A correlation in the attractive lattice gas on the cubic net of linked octahedra

The infinite cubic net of linked octahedra has sites A to F in each cell (x,y,z). The bonds are A–B, A–C, A–D, A–E, A–F(0,0,−1), B–C, B–D, B–E(0,−1,0), B–F, C–D(−1,0,0), C–E, C–F, D–E, D–F, E–F and their translates, where a bare letter means cell 0. Each site holds n = 0 or 1 particles. The Boltzmann weight has a factor 2^(nᵢnⱼ) for each bond and (1/3)^nᵢ for each site. Bound ⟨nᵢnⱼ⟩ on sites C and F, averaged over the lattice's symmetries, in any periodic Gibbs state.

Bounds are rounded outwards (lower ones down, upper ones up), and the gaps between them come from the printed numbers.

Averaging over lattice symmetries keeps a state Gibbs. In a Gibbs state any finite set of free sites has Boltzmann probabilities given its boundary (the Dobrushin–Lanford–Ruelle equations), but the boundary's distribution is unknown. So any quantity's average lies between its least and greatest conditional mean, and terms that average to zero by symmetry may be added to it first. The tables give these conditional means, with one boundary state for each distinct row of means, and in each ⟨X⟩ is the wanted average.

Let site 0 = A be free, with the boundary 1 = B, 2 = C, 3 = D, 4 = E, 5 = F(0,0,−1). Take X = (n₀n₁ + n₀n₂ + n₀n₃ + n₀n₄)/4, Y = n₀, V = (n₁ + n₂ + n₃ + n₄ + n₅)/5 and W = n₅. By symmetry ⟨Y⟩ = ⟨V⟩ and ⟨Y⟩ = ⟨W⟩.
boundary | odds 0:1 | X | Y | V | W | X + (106/35)(Y − V) − (1/10)(Y − W) | X + (19/9)(Y − V) − (4/19)(Y − W)
00000 | 3:1 | 0 | 1/4 | 0 | 0 | 0.732 | 0.475
00001 | 3:2 | 0 | 2/5 | 1/5 | 1 | 0.666 | 0.549
00010 | 3:2 | 1/10 | 2/5 | 1/5 | 0 | 0.666 | 0.438
00011 | 3:4 | 1/7 | 4/7 | 2/5 | 1 | 0.705 | 0.595
00110 | 3:4 | 2/7 | 4/7 | 2/5 | 0 | 0.748 | 0.527
00111 | 3:8 | 4/11 | 8/11 | 3/5 | 1 | 0.776 | 0.690
01110 | 3:8 | 6/11 | 8/11 | 3/5 | 0 | 0.858 | 0.661
01111 | 3:16 | 12/19 | 16/19 | 4/5 | 1 | 0.775 | 0.75371
11110 | 3:16 | 16/19 | 16/19 | 4/5 | 0 | 0.885 | 0.75371
11111 | 3:32 | 32/35 | 32/35 | 1 | 1 | 65/98 | 0.751
X + (106/35)(Y − V) − (1/10)(Y − W) is least at 11111, so ⟨X⟩ ≥ 65/98. X + (19/9)(Y − V) − (4/19)(Y − W) is greatest at 01111 and 11110, so ⟨X⟩ ≤ 0.7538.

Let sites 0 = F(0,0,−1) and 1 = A be free, with the boundary 2 = B(0,0,−1), 3 = C(0,0,−1), 4 = D(0,0,−1), 5 = E(0,0,−1), 6 = B, 7 = C, 8 = D, 9 = E. Take X = (n₀n₂ + n₀n₃ + n₀n₄ + n₀n₅ + n₁n₆ + n₁n₇ + n₁n₈ + n₁n₉)/8, Y = (n₀ + n₁)/2, V = (n₂ + n₃ + n₄ + n₅ + n₆ + n₇ + n₈ + n₉)/8 and W = (n₂n₃ + n₂n₄ + n₃n₅ + n₄n₅ + n₆n₇ + n₆n₈ + n₇n₉ + n₈n₉)/8. By symmetry ⟨Y⟩ = ⟨V⟩ and ⟨X⟩ = ⟨W⟩.
boundary | odds 00:01:10:11 | X | Y | V | W | X + (29/11)(Y − V) − (12/37)(X − W) | X + (11/5)(Y − V) − (3/8)(X − W)
00000000 | 9:3:3:2 | 0 | 5/17 | 0 | 0 | 0.775 | 0.647
00000001 | 9:6:3:4 | 5/88 | 17/44 | 1/8 | 0 | 0.727 | 0.611
00000011 | 9:12:3:8 | 5/32 | 31/64 | 1/4 | 1/8 | 0.764 | 0.660
00000110 | 9:12:3:8 | 5/32 | 31/64 | 1/4 | 0 | 0.723 | 0.613
00000111 | 9:24:3:16 | 15/52 | 59/104 | 3/8 | 1/4 | 0.783 | 0.697
00001111 | 9:48:3:32 | 10/23 | 5/8 | 1/2 | 1/2 | 0.785 | 0.734
00010001 | 9:6:6:8 | 7/58 | 14/29 | 1/4 | 0 | 0.695 | 0.588
00010011 | 9:12:6:16 | 39/172 | 25/43 | 3/8 | 1/8 | 0.738 | 0.643
00010110 | 9:12:6:16 | 39/172 | 25/43 | 3/8 | 0 | 0.697 | 0.596
00010111 | 9:24:6:32 | 103/284 | 47/71 | 1/2 | 1/4 | 0.753 | 0.677
00011111 | 9:48:6:64 | 259/508 | 91/127 | 5/8 | 1/2 | 0.748 | 0.708
00110011 | 9:12:12:32 | 22/65 | 44/65 | 1/2 | 1/4 | 0.776 | 0.695
00110110 | 9:12:12:32 | 22/65 | 44/65 | 1/2 | 1/8 | 0.736 | 0.648
00110111 | 9:24:12:64 | 52/109 | 82/109 | 5/8 | 3/8 | 0.780 | 0.719
00111111 | 9:48:12:128 | 123/197 | 158/197 | 3/4 | 5/8 | 0.762 | 0.739
01100110 | 9:12:12:32 | 22/65 | 44/65 | 1/2 | 0 | 0.695 | 0.601
01100111 | 9:24:12:64 | 52/109 | 82/109 | 5/8 | 1/4 | 0.739 | 0.672
01101111 | 9:48:12:128 | 123/197 | 158/197 | 3/4 | 1/2 | 0.721 | 0.692
01110111 | 9:24:24:128 | 114/185 | 152/185 | 3/4 | 1/2 | 0.767 | 0.730
01111111 | 9:48:24:256 | 257/337 | 292/337 | 7/8 | 3/4 | 0.736 | 0.73911
11111111 | 9:48:48:512 | 560/617 | 560/617 | 1 | 1 | 0.6940 | 0.739
X + (29/11)(Y − V) − (12/37)(X − W) is least at 11111111, so ⟨X⟩ ≥ 0.6940. X + (11/5)(Y − V) − (3/8)(X − W) is greatest at 01111111, so ⟨X⟩ ≤ 0.7392.

Using every such identity gives a linear program for the boundary states' probabilities. Each row below adds one set of free sites, which replaces any that it contains. Gaps are relative to |⟨nᵢnⱼ⟩|, which is 0.731 at the last row's midpoint.
region added | unknowns | ⟨nᵢnⱼ⟩ ≥ | ⟨nᵢnⱼ⟩ ≤ | gap | time
each single site | 12 | 0.681 | 0.746 | 8.9% | 0.01 s
A, B | 30 | 0.720 | 0.735 | 2.1% | 0.01 s
F(0,0,−1), A | 64 | 0.720 | 0.734 | 1.9% | 0.03 s
A, B, C | 54 | 0.720 | 0.734 | 1.9% | 0.03 s
A, B, E | 90 | 0.722 | 0.733 | 1.5% | 0.07 s
A, B, C, D | 64 | 0.722 | 0.733 | 1.5% | 0.04 s
A, B, C, D, E | 58 | 0.722 | 0.733 | 1.5% | 0.04 s
A, B, C, D, E, F | 44 | 0.722 | 0.733 | 1.5% | 0.03 s
A, B, C, D, E, F, A(0,0,1) | 110 | 0.7298 | 0.7315 | 0.23% | 0.3 s
A, B, C, D, E, F, A(0,0,1), B(0,0,1) | 640 | 0.73086 | 0.73118 | 0.044% | 12 s

In row 8, the range is [0.478, 0.771] from one region and its own symmetries alone, [0.721, 0.733] with identities between single sites and [0.722, 0.733] with those between pairs. The largest shifts, in total variation, that each neighbour alone can cause in a site's distribution sum to as much as 5×6/35 ≈ 0.857, so Dobrushin's criterion proves the Gibbs state unique. With the weight 2^(nᵢnⱼ) changed to w^(nᵢnⱼ), row 8 gives [0.118, 0.120] at w = 5/4, [0.243, 0.250] at w = 3/2, [0.972, 0.973] at w = 3 and [0.998, 0.999] at w = 5.